Zero-point isotope shift between ¹¹⁴Cd³⁵Cl and ¹¹⁴Cd³⁷Cl

The ²Σ⁺ state of ¹¹⁴Cd³⁵Cl, not rotating and with electron spin ignored, is modelled in cm⁻¹ on the whole line by

H = −1.23494 d²/dx² + V, V = 21310y² − 700y³ + 1100y⁴ − 400y⁵, y = 1 − e⁻ˣ < 1.

Here x = 1.4(r − 2.353) for a bond length r in Å, and the reduced mass 26.755 u gives the kinetic coefficient K = 1.23494. V was fitted to CCSD(T)/def2-TZVPP energies from 2.16 to 2.77 Å (rms error 0.5 cm⁻¹ about its unrounded minimum) and made to keep a single well outside that range; the rounded numbers define H.

For ¹¹⁴Cd³⁷Cl (reduced mass 27.9085 u) V is the same and K = 1.1839. With E(K) the lowest eigenvalue, bound Δ = E(1.23494) − E(1.1839), and the rms spread of r in ¹¹⁴Cd³⁵Cl. All claims are about this model, not about experiment.

Bounds, including derived ones and any figure marked "at least", are rounded outwards (lower ones down, upper ones up). Percentages of Δ come from the printed bounds, and ⟨V⟩ is the printed upper bound less the kinetic energy.

Sturm's theorem gives V ≥ 21183(y − 3×10⁻⁵)² − 0.004, a Morse curve, so at each K used below

E(K) ≥ 0.99997√(21183K) − K/4 − 0.004.

This is 161.422 for ¹¹⁴Cd³⁵Cl and 158.057 for ¹¹⁴Cd³⁷Cl. The state exp(−px − be⁻ˣ) has kinetic energy Kp/2. For ¹¹⁴Cd³⁵Cl, p = 130.87 and b = 131.4 give 80.808299 and ⟨V⟩ ≈ 81.143692, so E ≤ 161.951991, with energy variance 0.2125. For ¹¹⁴Cd³⁷Cl, p = 133.67 and b = 134.2 give 79.125957 and ⟨V⟩ ≈ 79.449547, so E ≤ 158.575504, with energy variance 0.1993. From V ≥ 21100y², the next levels are at least 481.4 and 471.4. Temple's inequality subtracts 0.2125/319.45 and 0.1993/312.82, leaving the lower bounds 161.951324 and 158.574866.

Subtracting gives 2.8 ≤ Δ ≤ 3.9 with the Morse bound. But H is linear in K, so E(K) is concave, and the slope Δ/0.05104 lies between those of chords reaching a distance h further out on either side, to fictitious masses. Errors in E are then multiplied by 0.05104/h, while curvature costs more as h grows. With h = 0.2, the Morse formula gives E(1.43494) ≥ 173.977 and E(0.9839) ≥ 144.113, so

(173.977 − 161.951991)/0.2 ≤ Δ/0.05104 ≤ (158.575504 − 144.113)/0.2, or 3.06 ≤ Δ ≤ 3.70.

The table repeats this with three grades of bound on E, each also calculated at the fictitious masses. The last multiplies the trial state by a sextic in y (5 ms per mass), which gives [161.9517629, 161.9517630] and [158.5752854, 158.5752855] for the two real ones.

Δ from | Morse | Temple | Temple, 7 functions
subtraction | [2.8, 3.9] | [3.3758, 3.3772] | [3.3764774, 3.3764776]
h = 0.6 | [2.9, 4.1] | [3.0, 4.1] | [3.0, 4.1]
h = 0.2 | [3.06, 3.70] | [3.21, 3.58] | [3.21, 3.58]
h = 0.05 | [2.7, 4.0] | [3.30, 3.46] | [3.30, 3.45]
h = 0.01 | [0.6, 6.1] | [3.331, 3.424] | [3.334, 3.420]
h = 0.002 | [−11, 17] | [3.32, 3.43] | [3.339, 3.415]

With the Morse bound, chords at h = 0.2 narrow the width from 33% of Δ to 19%. With Temple's, subtraction (0.041% of Δ) beats the best chords (2.8%, at h = 0.01). With 7 functions, subtraction (5.9×10⁻⁶% of Δ) beats the best chords (2.3%, at h = 0.002). The table's best ends give 3.3764774 ≤ Δ ≤ 3.3764776 cm⁻¹. The harmonic rule √21310·(√1.23494 − √1.1839) = 3.38772 is too high by at least 0.011; less the Morse term 0.05104/4 it is 3.37496, too low by at least 0.0015.

The slope dE/dK is ⟨−d²/dx²⟩. Chords to K = 1.23494 ± 0.001, with 11 functions, put it between 65.447 and 65.474, so Heisenberg's inequality gives Var x ≥ 1/(4·65.474). In the other direction, the sum rule Σₙ(Eₙ − E₀)|x₀ₙ|² = 1.23494 gives Var x ≤ 1.23494/(E₁ − E₀). From V ≥ 21200(y − 0.0002)² − 1, E₂ ≥ 800, and Lehmann's method with 10 functions proves E₁ − E₀ ≥ 322.04. Dividing by the scale 1.4 Å⁻¹, the rms spread of r in ¹¹⁴Cd³⁵Cl lies in [4.4137, 4.4233] pm. A grid solution has 4.4187 pm, with 0.41% of the sum rule beyond n = 1 (both uncertified). The harmonic value 4.40679 pm is too low by at least 0.0069 pm.

Gaps and ratios use the printed bounds unless stated. Intermediate decimals and uncertified values are each rounded from full precision.